Three different atoms in a one-dimensional trap

Atoms A, B and C of masses 6, 3 and 2 move on a continuous line, each in a harmonic trap with ħ = ω = 1. Pairs repel by gδ(x − x′), with g(AB) = 2, g(AC) = 1 and g(BC) = 5. E is the second level of odd parity of the internal motion, without the centre of mass's ½.

Bounds are rounded outwards (lower ones down, upper ones up). Gaps come from the printed numbers.

In mass-scaled coordinates this is a plane oscillator, where a pair of reduced mass μ makes a δ line of strength γ = g√μ: 2√2 = 2.8284 for AB, 1√(3/2) = 1.2247 for AC and 5√(6/5) = 5.4772 for BC. Each ordering fills a wedge of angle φ, with cos²φ = 2 × (3/2)/6² = 1/12 (73.22°) for BAC, cos²φ = 2 × (6/5)/3² = 4/15 (58.91°) for ABC and cos²φ = (3/2) × (6/5)/2² = 9/20 (47.87°) for ACB. Free levels are 2, 2, 4, 4, 4, 4, 6, 6, …, and hard cores on all three pairs give 1 + 180°/58.91° in ABC, so 2 ≤ E ≤ 4.056.

In the free states with (1, 0) and (0, 1) quanta along and across AB, √π V = 2.8284 × [[1, 0], [0, 0]] + 1.2247 × [[1/12, 0.2764], [0.2764, 11/12]] + 5.4772 × [[4/15, −0.4422], [−0.4422, 11/15]] ≈ [[4.391, −2.084], [−2.084, 5.139]], with eigenvalues 2.648 and 6.882, so first order estimates 2 + 6.882/√π = 5.883, beyond even the hard-core value.

Weinstein weakens each line by letting it act on only n Hermite modes. With G their free resolvent, each negative eigenvalue of 1/γ + G(ε) is a level lifted above ε. Take ε = 3.33 and the mode x exp(−x²/2), which leaves 1.83 for the motion across. On one line G = Γ(−0.665)/2Γ(−0.165) = 0.2933. Between lines whose directions differ by θ, √π G = Σⱼ C(2j, j) 4⁻ʲ cos²ʲ⁻¹θ (cos²θ − 2j sin²θ)/(2j + 2 − ε):
AB and AC, θ = 73.22°: √(1/12) × [−1/1.33 − (7/8)/0.67 − (43/384)/2.67 − (325/27648)/4.67 − 0.00115/6.67 + …], so the whole series gives G = −0.3424
AB and BC, θ = 58.91°: √(4/15) × [−1/1.33 − (3/5)/0.67 − (4/15)/2.67 − (62/675)/4.67 − (98/3375)/6.67 + …], so G = −0.5165
AC and BC, θ = 180° − 47.87°: −√(9/20) × [−1/1.33 − (13/40)/0.67 − (189/640)/2.67 − (4617/25600)/4.67 − 0.0984/6.67 + …], so G = 0.5340.
On AB, AC and BC, 1/γ + G = [[0.3536 + 0.2933, −0.3424, −0.5165], [−0.3424, 0.8165 + 0.2933, 0.5340], [−0.5165, 0.5340, 0.1826 + 0.2933]], with eigenvalues −0.0064, 0.524 and 1.71. Of two free levels under 3.33, one can stay, so E ≥ 3.33. At 3.38, [[0.699, −0.355, −0.530], [−0.355, 1.162, 0.540], [−0.530, 0.540, 0.528]] lifts zero of two, too few.

Rayleigh–Ritz with polynomials in each wedge's polar coordinates gives upper bounds. Gaps are relative to the shift from 2, about 1.49.
n | trial functions | lower | upper | gap | time
1 | hard cores | 3.33 | 4.06 | 49% | 0.14 s
2 | 18 | 3.483 | 3.511 | 1.9% | 0.15 s
4 | 60 | 3.49107 | 3.49176 | 0.046% | 0.18 s
8 | 126 | 3.491668 | 3.491749 | 0.0054% | 0.25 s
16 | 270 | 3.491737 | 3.491749 | 0.00081% | 0.47 s
32 | 432 | 3.4917471 | 3.4917490 | 0.00013% | 1.1 s
So 3.4917471 ≤ E ≤ 3.4917490. Eight modes give 3.195 without AB (whose trial ⟨V⟩ is 0.199), 3.387 without AC (whose trial ⟨V⟩ is 0.088) and 2.816 without BC (whose trial ⟨V⟩ is 0.238).

The same methods enclose the other low levels of this symmetry.
level | free | bounds (lower at n = 8) | all cores hard
lowest | 2 | [2.786541, 2.786567] | 1 + 180°/73.22° ≈ 3.458 in BAC
third | 4 | [4.143487, 4.143491] | 1 + 180°/47.87° ≈ 4.760 in ACB
fourth | 4 | [4.716536, 4.716614] | 3 + 180°/73.22° ≈ 5.458 in BAC
fifth | 4 | [5.259087, 5.259106] | 1 + 360°/73.22° ≈ 5.917 in BAC
sixth | 4 | [5.41068, 5.41103] | 3 + 180°/58.91° ≈ 6.056 in ABC

Scaling all couplings:
g(AB), g(AC), g(BC) | lower at n = 16 | upper
0.2, 0.1, 0.5 | 2.3377008 | 2.3377012
1, 0.5, 2.5 | 3.0913604 | 3.0913678
4, 2, 10 | 3.7817166 | 3.7817266
20, 10, 50 | 4.0039467 | 4.0039526